Ising model on the chain: how to share the energy among clusters

The infinite chain has a site at every integer x, and R is the distance between two sites. Each site has a spin σ = ±1, and H = Σ J σᵢσⱼ − Σ h σᵢ, counting each pair once, with couplings labelled by symmetry class.

class | R² | example | pairs per site
1 | 1 | 0 to 1 | 1
2 | 4 | 0 to 2 | 1
3 | 9 | 0 to 3 | 1

Bound the ground-state energy per site, E₀, for (J₁, J₂, J₃, h) = (3, 1, −1, 6), (−4, 2, 3, 4) and (6, 2, 5, 17).

Lower bounds given as decimals are rounded down. Gaps come from the printed bounds.

With spatial averages M = ⟨σ⟩ and C = ⟨σᵢσⱼ⟩, the energy per site is E = J₁C₁ + J₂C₂ + J₃C₃ − hM. If a cluster's energy ε averages to E over its symmetry images, then E₀ ≥ min ε. Equal shares divide each coefficient by the number of such terms in the cluster. Optimized shares, from a linear program, move weight between terms that are congruent under the lattice's symmetries. Consistent marginals also allow differences of congruent products that are not in H, which average to zero too. Every bound is checked exactly on all states. The clusters need not be nested, and a site's letter also stands for its value.

sites | cluster | terms in M, C₁, C₂, C₃ | states up to symmetry
4 | a at −1, b at 0, c at 1, d at 2 | 4, 3, 2, 1 | 10
5 | a at −1, b at 0, c at 1, d at 2, e at 3 | 5, 4, 3, 2 | 20
7 | a at −2, b at −1, c at 0, d at 1, e at 2, f at 3, g at 4 | 7, 6, 5, 4 | 72
9 | a at −3, b at −2, c at −1, d at 0, e at 1, f at 2, g at 3, k at 4, l at 5 | 9, 8, 7, 6 | 272
10 | a at −4, b at −3, c at −2, d at −1, e at 0, f at 1, g at 2, k at 3, l at 4, m at 5 | 10, 9, 8, 7 | 528

The 4-site cluster can be checked by hand. The table below lists its states up to symmetry, with their sums of the terms in M, C₁, C₂, C₃, and their energies.
For (3, 1, −1, 6), equal shares for (M, C₁, C₂, C₃) are (−3/2, 1, 1/2, −1), which gives ε₁ ≥ −5. Adding (1/3)(a + d) − (1/3)(b + c), which averages to 0, gives ε₁′ ≥ −13/3.
For (−4, 2, 3, 4), equal shares are (−1, −4/3, 1, 3), which gives ε₂ ≥ −19/3. Adding −(a + d) + (b + c) + (1/3)(ab + cd) − (2/3)bc, which averages to 0, gives ε₂′ ≥ −5.
For (6, 2, 5, 17), equal shares are (−17/4, 2, 1, 5), which gives ε₃ ≥ −23/2. Adding −(5/4)(a + d) + (5/4)(b + c), which averages to 0, gives ε₃′ ≥ −9.

abcd | sums of its terms | 2ε₁ | 3ε₁′ | 3ε₂ | ε₂′ | 4ε₃ | ε₃′
++++ | 4, 3, 2, 1 | −6 | −9 | −9 | −3 | −16 | −4
+++− | 2, 1, 0, −1 | −2 | −5 | −19 | −5 | −46 | −9
++−+ | 2, −1, 0, 1 | −10 | −13 | 7 | 1 | −22 | −8
++−− | 0, 1, −2, −1 | 2 | 3 | −19 | −5 | −20 | −5
+−+− | 0, −3, 2, −1 | −2 | −3 | 9 | 3 | −36 | −9
+−−+ | 0, −1, −2, 1 | −6 | −5 | 7 | −3 | 4 | −4
+−−− | −2, 1, 0, −1 | 10 | 17 | −7 | −5 | 22 | 3
−++− | 0, −1, −2, 1 | −6 | −13 | 7 | 5 | 4 | 6
−+−− | −2, −1, 0, 1 | 2 | 1 | 19 | 9 | 46 | 14
−−−− | −4, 3, 2, 1 | 18 | 27 | 15 | 5 | 120 | 30

For (3, 1, −1, 6), take σ = −1 only where x ≡ 0 mod 3 (3-site cell). Its moments (M, C₁, C₂, C₃) are (1/3, −1/3, −1/3, 1), so E₀ ≤ −13/3. The table gives a lowest state of each cluster under equal shares, and its lower bounds. Gaps, in brackets, are relative to the ordering energy (a uniformly random configuration’s energy minus this one’s), 13/3. Consistent marginals gain nothing over optimized shares on these clusters.

sites | lowest state | equal | optimized
4 | ++−+ | −5 (15%) | −13/3
5 | ++−++ | −74/15 (14%) | −13/3
7 | ++−++−+ | −167/35 (10%) | −13/3
9 | +−++−++−+ | −65/14 (7.1%) | −13/3
10 | ++−++−++−+ | −93/20 (7.3%) | −13/3

So E₀ = −13/3. On 4 sites equal shares pick ++−+, which, averaged over the cluster's symmetries, gives ⟨b⟩ = 0 but ⟨a⟩ = 1, although these are congruent.

For (−4, 2, 3, 4), take σ = −1 only where x ≡ 0, 1, 2 mod 6 (6-site cell). Its moments are (0, 1/3, −1/3, −1), so E₀ ≤ −5. Gaps, in brackets, are relative to the ordering energy, 5. Consistent marginals gain nothing over optimized shares on these clusters.

sites | lowest state | equal | optimized
4 | +++− | −19/3 (27%) | −5
5 | +++−− | −97/15 (29%) | −5
7 | ++−−−++ | −641/105 (22%) | −5
9 | +++−−−+++ | −139/21 (32%) | −5
10 | ++++−−−+++ | −5.966 (19%) | −5

So E₀ = −5.

For (6, 2, 5, 17), take σ = −1 only where x ≡ 0 mod 2 (2-site cell). Its moments are (0, −1, 1, −1), so E₀ ≤ −9. Gaps, in brackets, are relative to the ordering energy, 9. Consistent marginals gain nothing over optimized shares on these clusters.

sites | lowest state | equal | optimized
4 | +++− | −23/2 (28%) | −9
5 | +−+−+ | −62/5 (38%) | −9
7 | +−+−+−+ | −80/7 (27%) | −9
9 | +−+−+−+−+ | −98/9 (21%) | −9
10 | ++−+−+−+−+ | −10.139 (13%) | −9

So E₀ = −9.

The linear programs for the two largest clusters took 0.2 s on 9 sites and 0.7 s on 10 sites.